A Landau-level droplet of seven spin-polarized fermions at L = 67 with Coulomb repulsion: bounds from smaller clusters

Seven spin-polarized fermions in the plane are restricted to one Landau level, with orbitals of angular momentum 0, 1, 2, … and total angular momentum L = 67, which leaves 12,241 states. A pair of relative angular momentum m (odd) has the energy V_m = (2m − 1)!!/(2m)!!, which is 1/r in the lowest level, scaled. Bound the least interaction energy E.

Bounds are rounded outwards (lower ones down, upper ones up), the certificate's constant down, and the first term of each S(x) up. Gaps come from the printed numbers.

The energy is Σ V_m n_m, where n_m ≥ 0 is the mean number of pairs with that m, so conditions on the n_m bound it from below. The m of the 21 pairs sum to 7/2 times the part of L that isn't in the centre of mass, so Σ m n_m ≤ 7·67/2 = 234.5, a mean m ≤ 67/6. The optimum, on the convex hull of V_m, is n₁₁ = 19.25 and n₁₃ = 1.75, with V₁₁ ≈ 0.1682 and V₁₃ ≈ 0.1550, so E ≥ 19.25·0.1682 + 1.75·0.1550 → 3.50.

The guiding-centre structure factor at wave number √x is a mean square. Averaged over directions, that says S(x) = 3.5 exp(x/2) + Σ n_m L_m(x) ≥ 0, with Laguerre's L_m. With the first term rounded up, that optimum has S(0.3) ≈ 4.07 + 19.25·(−0.465) + 1.75·(−0.460) ≈ −5.7. Imposing it at 19 points up to x = 5 gives 4.01, at n₅ ≈ 6.86, n₇ ≈ 6.78, n₁₉ ≈ 0.953 and n₂₁ ≈ 6.41 (rounded afterwards). The rounded certificate is V_m ≥ 0.3027 − 0.00814 m + 0.0757 L_m(0.3) + 0.0295 L_m(0.4) for m = 1, 3, …, 67, so E ≥ 21·0.3027 − 0.00814·234.5 − 0.0757·4.07 − 0.0295·4.28 ≥ 4.01.

Clusters give another bound. Let e_k(M) be the least energy of k particles with angular momentum M. Any k of the seven have the same energy per pair as the whole, and a mean internal M ≤ 67(k − 1)/6, so the lower convex hull of e_k over all M ≤ 67 bounds that energy. Only M near the mean are listed, but the hull also takes in the others, bounded by diagonalization or by the hull for k − 1.
k = 3, mean M ≤ 67/3: for M = 18 to 27, e₃ ≥ 0.5682, 0.5682, 0.5597, 0.5255, 0.5255, 0.5188, 0.4912, 0.4912, 0.4858, 0.4628. The hull rests on M = 21 and 24, so E ≥ (21/3)·[(5/9)·0.5255 + (4/9)·0.4912] ≥ 3.57.
k = 4, mean M ≤ 67/2: for M = 29 to 38, e₄ ≥ 1.1857, 1.1322, 1.1322, 1.1183, 1.1052, 1.0617, 1.0617, 1.0502, 1.0399, 1.0028. The hull rests on M = 30 and 34, so E ≥ (21/6)·[(1/8)·1.1322 + (7/8)·1.0617] ≥ 3.74.

From above, the best single configuration, in the orbitals 0, 2, 11, 12, 13, 14, 15, has n₁, n₃, …, n₁₅ ≈ 1.83, 2.39, 2.60, 3.33, 1.90, 1.70, 1.37, 0.70 and, from all its unrounded n_m, E ≤ 4.57. Diagonalization gives 0.05, 3.98, 3.26, 2.13, 1.68, 1.55, 1.53, 1.47 and E ≤ 4.19.
bound | largest matrix | E ≥ | gap/4.19 | time
pairs | 1 | 3.50 | 16% | –
pairs and S(x) | 1 | 4.01 | 4.3% | 60 ms
k = 3 | 61 | 3.57 | 15% | 30 ms
k = 4 | 632 | 3.74 | 11% | 0.9 s

For L = 64 to 69, the best of these methods, rerun at each L, put E in [4.09, 4.29], [4.07, 4.26], [4.04, 4.23], [4.01, 4.19], [3.98, 4.15], [3.96, 4.10].